Raising a lower bound for paired electrons, a few operators at a time: H₈²⁺ as a straight chain with spacing 1.45 Å

H₈²⁺, as a straight chain with spacing 1.45 Å. We keep all 6 electrons, in 8 localized RHF/cc-pVDZ orbitals. Filled in the mean field: 1 = σ(H4–H5), 2 = σ(H1–H2–H3), 3 = σ(H6–H7–H8). Empty: 4 = σ*(H1–H2), 5 = σ*(H7–H8), 6 = σ*(H4–H5), 7 = σ*(H2–H3), 8 = σ*(H6–H7).

We keep only the states in which every orbital is empty or holds a pair (seniority zero), so that each orbital is a pseudospin. Let b_p remove the pair from orbital p, and n_p = b_p†b_p. Operators on different orbitals commute, b_p b_p = 0 and b_p b_p† = 1 − n_p. Then H = Σ ε_p n_p + Σ_(p<q) [V_pq n_p n_q + K_pq (b_p†b_q + b_q†b_p)], where ε is the energy of a pair, V the repulsion of two pairs and K the exchange integral. It is defined by these rounded values, in millihartree, and any others are zero.
ε1 = −3538, ε2 = −3167, ε3 = −3167, ε4 = −2205, ε5 = −2205, ε6 = −2904, ε7 = −2724, ε8 = −2724
V12 = 687, V13 = 687, V14 = 502, V15 = 502, V16 = 1577, V17 = 976, V18 = 976, V23 = 332, V24 = 1354, V25 = 280, V26 = 694, V27 = 1427, V28 = 396, V34 = 280, V35 = 1354, V36 = 694, V37 = 396, V38 = 1427, V45 = 243, V46 = 506, V47 = 1060, V48 = 324, V56 = 506, V57 = 324, V58 = 1060, V67 = 1027, V68 = 1027, V78 = 490
K12 = 14, K13 = 14, K14 = 8, K15 = 8, K16 = 153, K17 = 42, K18 = 42, K23 = 2, K24 = 113, K25 = 2, K26 = 14, K27 = 121, K28 = 4, K34 = 2, K35 = 113, K36 = 14, K37 = 4, K38 = 121, K45 = 1, K46 = 6, K47 = 28, K48 = 2, K56 = 6, K57 = 2, K58 = 28, K67 = 20, K68 = 20, K78 = 3

E₀ is the lowest energy of this H for 3 pairs. Leaving out states can only raise the energy, so a lower bound for this H is not one for the whole active space. ⟨H⟩ is linear in the moments, the expectation values of normal-ordered products. As H is real, we can take the state to be real, so that a product and its adjoint have the same moment. Minimizing ⟨H⟩ over all values of the moments that meet a chosen set of necessary conditions is a semidefinite program, and gives a lower bound (the moment or sum-of-squares hierarchy, or bootstrap).

The conditions that we impose are:
- Products of occupations have the moments of some probability distribution over determinants with 3 pairs. Any other moment has the box bounds ±0.5.
- The square O†O has ⟨O†O⟩ ≥ 0 for every real combination O of the operators in a chosen basis, so that their moment matrix ⟨A†B⟩ is positive semidefinite. The basis can hold products of b, b† and n on up to two orbitals. The matrix has a block for each change in the number of pairs: b (with nb), b† (with nb†), b†b (with 1, n and nn), bb and b†b†. A moment enters the program when it first appears in H or in a condition, so a larger basis can bring new unknowns. So we test a candidate on the known part of its matrix, leaving out the operators whose products with it are new moments.

This H is small enough to diagonalize, so we do that first. To make a trial state, we take the main kets of the exact lowest state, and optimize and round their amplitudes. This trial state, which we don't normalize, gives an upper bound. Its kets list the orbitals that hold a pair.
ψ = 200|1 2 3⟩ − 44|2 3 6⟩ − 29|1 3 4⟩ − 29|1 2 5⟩ − 28|1 3 7⟩ − 28|1 2 8⟩ + 6|3 4 6⟩ + 6|2 5 6⟩ + 6|3 6 7⟩ + 6|2 6 8⟩ − 5|2 3 7⟩ − 5|2 3 8⟩ + 4|1 4 5⟩ + 4|1 5 7⟩ + 4|1 4 8⟩ + 4|1 7 8⟩ − |1 2 6⟩ − |1 3 6⟩ + |3 4 7⟩ + |2 5 8⟩
Its energy is U ≈ −8268.523, and its correlation energy, counted from its first ket, is 103. The orbitals hold 1.91, 1.92, 1.92, 0.04, 0.04, 0.09, 0.04 and 0.04 electrons. By the gap we mean U minus the lower bound, and by a gain or loss a rise or fall of the lower bound. We also use E₀ to judge our progress and decide when to stop.

We start with these operators in the basis:
Block b: b1, b2, b3, b4, b5, b6, b7, b8
Block b†: b1†, b2†, b3†, b4†, b5†, b6†, b7†, b8†
The bound is then −8270.929.

At each step we look for single operators or small groups that would rule out the current minimizer, and shortlist them, mainly by cheap estimates that use ψ. We try each candidate by solving again, and keep the one that raises the bound most per operator. Those that we show or work through are picked afterwards: the winner, and a sample that favours large gains and violations. Choices are made before rounding, and ties or very near ties are broken arbitrarily. Gains, losses and computed bounds follow from the rounded gaps, so a very small gain or loss shows as zero. Moments, matrix entries, weights and other diagnostics are each rounded from unrounded values, so they can disagree in the last digits, or show as zero when small. Numbers are computed in floating point unless they are called proved. Proved bounds are rounded outwards, and the windows between them come from the printed numbers, as do percentages. By the minimizer we mean the optimal moments, taken near their analytic centre if they aren't unique.

The dual solution is a certificate: it writes ⟨H⟩ as the bound plus nonnegative terms, such as weighted squares. A term's slack is its value in ψ, so the slacks add up to the gap and show where the bound, or ψ, falls short. In a tight certificate, an operator's square can therefore have a large weight only if the operator nearly annihilates ψ. A certificate's split into squares isn't unique, so squares that we quote in different places can come from different splits.

Step 1. The gap is 2.406. We try 32 candidates, and show 5.
Terms with most slack, taking at most one from each block: the square of b7 + b8 + 0.39 b6 + 0.33 b4 + … with weight 349 has 0.7; 15⟨n1n2n8⟩ has 0.25.
The off-diagonal moments that lower the minimizer's energy most, relative to ψ, are ⟨b1†b7⟩ = −0.040 (−0.023 in ψ; coefficient 84 in ⟨H⟩, counting every term with this moment), ⟨b1†b8⟩ = −0.040 (−0.023 in ψ; coefficient 84 in ⟨H⟩), ⟨b2†b7⟩ = −0.1375 (−0.1340 in ψ; coefficient 242 in ⟨H⟩) and ⟨b3†b8⟩ = −0.1375 (−0.1340 in ψ; coefficient 242 in ⟨H⟩).
Gains from some candidates: b7†b5, n7 and n1n5 → 0.002; n2b6 → 0.001; n3b6 → 0.001; n6b2† → 0.001; n4b7† and n7b4† → 0.003.
A larger group can help where its members can't. So when progress is slow, we may also add many of a block's operators at once, and repeatedly drop those that the certificate needs least. Of the groups along the way that are small enough for one step (never over 14) and keep over 15% of the gain that the pruning starts with, we take the one that gains most per operator. Blocks that lack fewer than four operators are left out. A dash means that the operators added gain too little to be worth pruning, or that pruning left no such group. In blocks b†b, b and b† the pruning starts from only 40 of the missing operators.
block | missing operators | gain from all | group left by pruning | its gain | per operator
b†b | 93 | 2.065 | b7†b4, b7†b5, b7†b8, b8†b4, b8†b5, b8†b7, n7n8 | 0.281 | 0.040
b | 56 | 2.044 | n2b6, n3b6, n4b6, n5b6, n7b4, n7b6, n8b5, n8b6 | 0.642 | 0.080
b† | 56 | 2.056 | n2b1†, n3b1†, n4b1†, n5b1†, n7b1†, n8b1†, n4b2†, n2b7†, n7b2†, n5b3†, n3b8†, n8b3†, n4b7†, n5b8† | 0.505 | 0.036
bb | 28 | 0.000 | – | – | –
b†b† | 28 | 0.000 | – | – | –
We keep n2b6, n3b6, n4b6, n5b6, n7b4, n7b6, n8b5 and n8b6.

If a square averages to −v at the minimizer, forcing it up to zero should raise the bound by about kv²/2, where k is its stiffness. A new operator often gains more than that, since it allows other squares too. One extra solve gives the stiffness of every square: 1/k = gᵀ(∇²Φ)⁻¹g, where g is the gradient of that average with respect to the independent moments, and Φ = −μ Σ log det is the interior-point solver's barrier, summed over the blocks and scalar inequalities, at the central path's point with μ = gap/200.

Step 2. The gap is 1.764. We try 33 candidates, and show 13.
Slack in each block or other part of the certificate, leaving out any that rounds to zero: determinants 1.00, b 0.59, b† 0.17.
Terms with most slack: the square of b7 + b8 + 0.43 b4 + 0.43 b5 + … with weight 328 has 0.37; 16⟨n1n2n8⟩ has 0.28.
(a) The minimizer has ⟨n2n5⟩ = 0.0010 (0.019 in ψ), ⟨n5b2†b6⟩ = −0.0042 (0.000 in ψ; coefficient 0 in ⟨H⟩) and ⟨n5n6⟩ = 0.0010. For O = n5b2 + n5b6,
⟨O†O⟩ = ⟨n2n5⟩ + ⟨n5n6⟩ + 2⟨n5b2†b6⟩ = 0.0010 + 0.0010 − 0.0084 = −0.0064, against 0.020 in ψ.
Adding n5b2 would bring in 10 new moments, and give the enlarged matrix the lowest eigenvalue −0.0043, whose eigenvector's square has stiffness 38, which suggests a gain of less than 0.001. It gains 0.000. The new minimizer satisfies this square mainly by moving ⟨n5b2†b6⟩ from −0.0042 to −0.0007.
(b) The minimizer has ⟨n8b1†b6⟩ = 0 (−0.004 in ψ; coefficient 0 in ⟨H⟩), ⟨b1†b6⟩ = −0.2113 (−0.2087 in ψ; coefficient 306 in ⟨H⟩), ⟨n1⟩ = 0.951, ⟨n6⟩ = 0.0470 and ⟨n1n8⟩ = 0.0190. For O = b6 + 0.23 b1 − 0.2 n8b1,
⟨O†O⟩ = ⟨n6⟩ + 0.0529⟨n1⟩ + 0.04⟨n1n8⟩ + 0.46⟨b1†b6⟩ − 0.4⟨n8b1†b6⟩ − 0.092⟨n1n8⟩ = 0.04700 + 0.05031 + 0.00076 − 0.09720 + 0.00000 − 0.00175 = −0.00088, against 0.00078 in ψ.
Adding n8b1 would bring in 10 new moments, and give eigenvalue −0.00083 and stiffness 21000, so we expect 0.007. It gains 0.035.
(c) The minimizer has ⟨n2n7n8⟩ = 0.00094 (0.0000 in ψ), ⟨n2b6†b7⟩ = 0.0070 (0.0048 in ψ; coefficient 0 in ⟨H⟩), ⟨n2n7⟩ = 0.00094, ⟨n7n8⟩ = 0.0019 and ⟨n8b6†b7⟩ = 0. For O = n2b7 − 0.4 n8b7 − 0.15 b6,
⟨O†O⟩ = ⟨n2n7⟩ + 0.16⟨n7n8⟩ + 0.0225⟨n6⟩ − 0.8⟨n2n7n8⟩ − 0.3⟨n2b6†b7⟩ + 0.12⟨n8b6†b7⟩ = 0.00094 + 0.00030 + 0.00106 − 0.00075 − 0.00210 + 0.00000 = −0.00055, against 0.00018 in ψ.
Adding n2b7 and n8b7 would bring in 17 new moments, and give eigenvalue −0.00052 and stiffness 280000, so we expect 0.038. They gain 0.156, and separately they gain 0.000 and 0.000.
Gains from other candidates: b7†b1 and b7†b6 → 0.033; n2b1 → 0.003; n3b8 and n7b8 → 0.156; n4b3 → 0.000; n8b2 → 0.000; n2b6† → 0.003; n7b6† → 0.044; n7b6† and n8b6† → 0.089; n8b6† → 0.044; b1†b7† and b6†b7† → 0.035.
We keep n2b7 and n8b7.

Step 3. The gap is 1.608. We try 29 candidates, and show 8.
(a) The minimizer has ⟨n2n8⟩ = 0.000 (0.019 in ψ), ⟨n8b2†b7⟩ = −0.0062 (−0.002 in ψ; coefficient 0 in ⟨H⟩) and ⟨n7n8⟩ = 0.001. For O = n8b2 + 0.9 n8b7,
⟨O†O⟩ = ⟨n2n8⟩ + 0.81⟨n7n8⟩ + 1.8⟨n8b2†b7⟩ = 0.0000 + 0.0008 − 0.0112 = −0.0104, against 0.014 in ψ.
Adding n8b2 would bring in 8 new moments, and give eigenvalue −0.0084 and stiffness 740, so we expect 0.026. It gains 0.134.
(b) The minimizer has ⟨n4n8⟩ = 0.020 (0.000 in ψ), ⟨n4⟩ = 0.020, ⟨n7⟩ = 0.021, ⟨b4†b7⟩ = 0.020 and ⟨n8b4†b7⟩ = 0.001. For O = b4 − 0.7 b7 − 0.7 n8b4,
⟨O†O⟩ = ⟨n4⟩ + 0.49⟨n7⟩ + 0.49⟨n4n8⟩ − 1.4⟨b4†b7⟩ − 1.4⟨n4n8⟩ + 0.98⟨n8b4†b7⟩ = 0.0200 + 0.0103 + 0.0098 − 0.0280 − 0.0280 + 0.0010 = −0.0149, against 0.0024 in ψ.
Adding n8b4 would bring in 7 new moments, and give eigenvalue −0.0076 and stiffness 24000, so we expect 0.69. It gains 0.228.
Gains from other candidates: b8†b4 and b8†b7 → 0.216; n2b1 → 0.009; n3b8 → 0.028; n4b3 → 0.001; n8b6† → 0.040; b2b8 and b7b8 → 0.134.
We keep n8b4. The new certificate has n8b4 in the square of n8b7 − n8b4 − 0.59 b7 + 0.58 b4 + …, with weight 77.

Step 4. The gap is 1.380. We try 29 candidates, and show 9.
Off the diagonal, the energy is lowered most by ⟨b1†b8⟩ = −0.034 (−0.023 in ψ; coefficient 84 in ⟨H⟩), ⟨b2†b7⟩ = −0.138 (−0.134 in ψ; coefficient 242 in ⟨H⟩), ⟨b1†b6⟩ = −0.2109 (−0.2087 in ψ; coefficient 306 in ⟨H⟩) and ⟨b1†b7⟩ = −0.031 (−0.023 in ψ; coefficient 84 in ⟨H⟩).
The minimizer has ⟨n4b1†b6⟩ = −0.09 (0.00 in ψ; coefficient 0 in ⟨H⟩), ⟨n4⟩ = 0.02, ⟨n1n4⟩ = 0.00 and ⟨n4n6⟩ = 0.02. For O = b6†b4 + 0.9 b1†b4,
⟨O†O⟩ = [⟨n4⟩ − ⟨n4n6⟩] + 0.81[⟨n4⟩ − ⟨n1n4⟩] + 1.8⟨n4b1†b6⟩ = 0.000 + 0.016 − 0.162 = −0.146, against 0.013 in ψ.
Adding b1†b4 and b6†b4 would give eigenvalue −0.076 and stiffness 210, so we expect 0.61. They gain 0.141.
Other candidates:
add | lowest eigenvector of the enlarged matrix | eigenvalue −v | eigenvector's square in ψ | k | kv²/2 | gain
n2b1 | 0.7 b6 + 0.6 b1 − 0.5 n2b1 + 0.1 b7 + … | −0.046 | 0.0075 | 430 | 0.45 | 0.133
n4b1 | 0.7 n4b1 + 0.5 b6 + 0.5 n4b6 + 0.1 b1 + … | −0.11 | 0.009 | 93 | 0.56 | 0.141
n8b1 | 0.9 b6 + 0.2 b1 − 0.2 n8b1 − 0.09 b4 + … | −0.00085 | 0.00071 | 22000 | 0.008 | 0.031
n2b7† | 0.8 b1† − 0.4 n2b7† + 0.4 b7† − 0.3 b2† + … | −0.0062 | 0.0020 | 8300 | 0.16 | 0.144
n4b6† | 0.7 n4b6† + 0.7 b1† + 0.1 b6† + 0.06 b3† + … | −0.083 | 0.010 | 170 | 0.59 | 0.142
n8b5† | 0.8 b3† + 0.5 b2† − 0.2 n8b5† + 0.1 b1† + … | −0.0011 | 0.00054 | 6700 | 0.004 | 0.020
n8b6† | 0.9 b1† − 0.2 n8b6† + 0.2 b6† + 0.2 b3† + … | −0.0011 | 0.0012 | 23000 | 0.014 | 0.037
b1b4, b4b6 | 0.7 b1b4 + 0.7 b4b6 | −0.076 | 0.0071 | 210 | 0.61 | 0.141
We keep n2b7†.

Step 5. The gap is 1.236. We try 30 candidates, and show 10.
Terms with most slack: the square of b8 + 0.51 b5 + 0.41 b7 + 0.36 b4 + … with weight 452 has 0.29; 16⟨n1n3n7⟩ has 0.28.
The minimizer has ⟨n7b1†b6⟩ = 0 (−0.004 in ψ; coefficient 0 in ⟨H⟩) and ⟨n7⟩ = 0.0206 (0.0193 in ψ). For A = b1†b7† and B = b6†b7†,
⟨A†A⟩ = 1 − ⟨n1⟩ − ⟨n7⟩ + ⟨n1n7⟩ = 0.0470
⟨A†B⟩ = ⟨b1†b6⟩ − ⟨n7b1†b6⟩ = −0.2114, ⟨B†B⟩ = 1 − ⟨n6⟩ − ⟨n7⟩ + ⟨n6n7⟩ = 0.932
So O = A + 0.23B has ⟨O†O⟩ = −0.00094, against 0.00075 in ψ.
Adding b1†b7† and b6†b7† would give eigenvalue −0.00086 and stiffness 110000, so we expect 0.041. They gain 0.030.
Other candidates:
add | eigenvector | −v | in ψ | k | kv²/2 | gain
b7†b1, b7†b6 | b7†b6 + 0.2 b7†b1 | −0.00083 | 0.00013 | 110000 | 0.038 | 0.029
n2b3 | b7 + 0.1 b2 + 0.1 b3 − 0.1 n2b3 + … | −0.00025 | 0.00060 | 22000 | 0.001 | 0.005
n3b8 | 0.8 n3b8 + 0.5 b8 − 0.1 n3b6 − 0.09 b6 + … | −0.00031 | 0.00023 | 190000 | 0.009 | 0.013
n3b8, n7b8 | 0.9 n3b8 − 0.5 n7b8 − 0.1 b6 + 0.04 b8 + … | −0.00069 | 0.00020 | 160000 | 0.038 | 0.201
n5b2 | 0.7 n5b2 + 0.6 n5b6 + 0.3 b6 − 0.3 n2b6 + … | −0.0036 | 0.010 | 25 | <0.001 | 0.000
n8b2 | 0.5 n8b7 + 0.5 n8b4 + 0.4 n8b2 + 0.4 b7 + … | −0.0038 | 0.0019 | 140 | 0.001 | 0.058
n8b1† | 0.9 n8b1† + 0.4 b1† + 0.08 b6† + 0.04 b8† + … | −0.00020 | 0.0010 | 76000 | 0.002 | 0.005
n4b6† | 0.9 b1† + 0.4 b3† + 0.2 b6† + 0.2 n4b6† + … | −0.00033 | 0.0013 | 2300 | <0.001 | 0.000
n7b6† | 0.9 b1† − 0.2 n7b6† + 0.2 b6† + 0.2 b2† + … | −0.0011 | 0.0012 | 47000 | 0.028 | 0.046
We keep n3b8 and n7b8.

Step 6. The gap is 1.035. We try 30 candidates, and show 7.
The minimizer has ⟨n7b1†b6⟩ = −0.0005 (−0.0037 in ψ; coefficient 0 in ⟨H⟩) and ⟨b1†b6⟩ = −0.2113 (−0.2087 in ψ; coefficient 306 in ⟨H⟩). For A = b7†b6 and B = b7†b1,
⟨A†A⟩ = ⟨n6⟩ − ⟨n6n7⟩ = 0.0469
⟨A†B⟩ = ⟨b1†b6⟩ − ⟨n7b1†b6⟩ = −0.2108, ⟨B†B⟩ = ⟨n1⟩ − ⟨n1n7⟩ = 0.932
So O = A + 0.23B has ⟨O†O⟩ = −0.00077, against 0.00020 in ψ.
Adding b7†b1 and b7†b6 would give eigenvalue −0.00074 and stiffness 100000, so we expect 0.027. They gain 0.022.
Other candidates:
add | eigenvector | −v | in ψ | k | kv²/2 | gain
n5b1 | 0.6 n5b6 + 0.6 b6 + 0.5 n5b1 + 0.1 b1 + … | −0.0059 | 0.0027 | 100 | 0.002 | 0.003
n7b3 | 0.7 n7b3 + 0.5 b8 + 0.5 n7b8 + 0.1 n7b6 + … | −0.013 | 0.0081 | 61 | 0.005 | 0.009
n7b5 | 0.7 b5 − 0.5 b8 − 0.5 n7b5 + 0.06 n7b8 + … | −0.0065 | 0.00086 | 5900 | 0.12 | 0.088
n8b2 | 0.6 n8b2 + 0.4 n8b7 + 0.4 n8b4 + 0.4 b7 + … | −0.010 | 0.0039 | 33 | 0.002 | 0.009
n5b8†, n8b5†, n7b8† | 0.7 n5b8† − 0.5 n8b5† − 0.5 n7b8† + … | −0.0062 | 0.0054 | 5000 | 0.10 | 0.185
b3b7, b7b8 | 0.7 b3b7 + 0.7 b7b8 | −0.0089 | 0.0074 | 130 | 0.005 | 0.008
We keep n7b5. The new certificate has n7b5 in the square of n8b5 + 0.31 n7b8 − 0.3 b8 − 0.28 n7b5 + …, with weight 137.

Step 7. The gap is 0.947. We try 30 candidates, and show 9.
(a) The minimizer has ⟨n8b2†b4⟩ = −0.067 (0.00 in ψ; coefficient 0 in ⟨H⟩), ⟨n2n8⟩ = 0.00 and ⟨n4n8⟩ = 0.01. For O = n8b2 + 0.9 n8b4,
⟨O†O⟩ = ⟨n2n8⟩ + 0.81⟨n4n8⟩ + 1.8⟨n8b2†b4⟩ = 0.000 + 0.008 − 0.121 = −0.113, against 0.014 in ψ.
Adding n8b2 would bring in 8 new moments, and give eigenvalue −0.13 and stiffness 36, so we expect 0.30. It gains 0.167.
(b) The minimizer has ⟨n7b3†b8⟩ = −0.066 (0.00 in ψ; coefficient 0 in ⟨H⟩), ⟨n3n7⟩ = 0.00 and ⟨n7n8⟩ = 0.01. For O = n7b3 + 0.9 n7b8,
⟨O†O⟩ = ⟨n3n7⟩ + 0.81⟨n7n8⟩ + 1.8⟨n7b3†b8⟩ = 0.000 + 0.008 − 0.119 = −0.111, against 0.014 in ψ.
Adding n7b3 would bring in 8 new moments, and give eigenvalue −0.12 and stiffness 38, so we expect 0.27. It gains 0.168.
Gains from other candidates: b2†b8 and b7†b8 → 0.147; b3†b7, b5†b7 and b8†b7 → 0.159; b3†b7 and b8†b7 → 0.147; n3b8† → 0.091; n8b4† → 0.154; n8b7† → 0.156; b3b7 and b7b8 → 0.158.
We keep n7b3. The new certificate has n7b3 in the square of n7b8 − 0.66 b8 + 0.29 n7b5 + 0.18 n7b3 + …, with weight 491.

With 16 operators added, the bound is −8269.302 and the gap is 0.779. We stop here to keep the program small.

Gains from completing one block: b†b → 0.438; b → 0.424; b† → 0.435; bb → 0.222; b†b† → 0.191.
Putting every allowed operator into the basis would leave a gap of 0.341.

The sum-of-squares certificate for the conditions that we chose, rounded to rational numbers and verified in exact arithmetic, proves E₀ ≥ −8269.302. These are some of its main squares:
weight | operator | slack
3801 | b6 − 0.46 n5b6 − 0.46 n4b6 − 0.46 n3b6 + … | 0.01
829 | b8 + 0.4 n8b5 − 0.34 n7b8 − 0.16 n7b5 + … | 0.09
754 | b4 − 0.39 n7b4 + 0.15 b2 − 0.07 n8b4 + … | 0.06
753 | b5 − 0.44 n8b5 + 0.14 b3 − 0.11 n8b6 + … | 0.08
549 | b7 + 0.35 n7b4 − 0.16 n8b7 + 0.14 b2 + … | 0.07
383 | b1† + 0.22 b6† + 0.04 b7† + 0.03 b8† + … | 0.16
To see why b4 and b2 go together, note that b4|1 3 4⟩ = b2|1 2 3⟩. These kets have amplitudes −29 and 200 in ψ, so they cancel in b4 + 0.14 b2. Its square averages to 0.00007 in ψ, against 0.020 for b4 alone.
Note that b5|1 2 5⟩ = b3|1 2 3⟩. These kets have amplitudes −29 and 200 in ψ, so they cancel in b5 + 0.14 b3. Its square averages to 0.00007 in ψ, against 0.020 for b5 alone.
Note that b7|1 3 7⟩ = b2|1 2 3⟩. These kets have amplitudes −28 and 200 in ψ, so they cancel in b7 + 0.14 b2. Its square averages to 0.00063 in ψ, against 0.019 for b7 alone.

With the trial state, we have proved −8269.302 ≤ E₀ ≤ −8268.522, a window of 0.780, or 0.76% of ψ's correlation energy. Our earlier diagonalization gave E₀ ≈ −8268.864, so the lower bound is off by 0.438 and the upper by 0.342.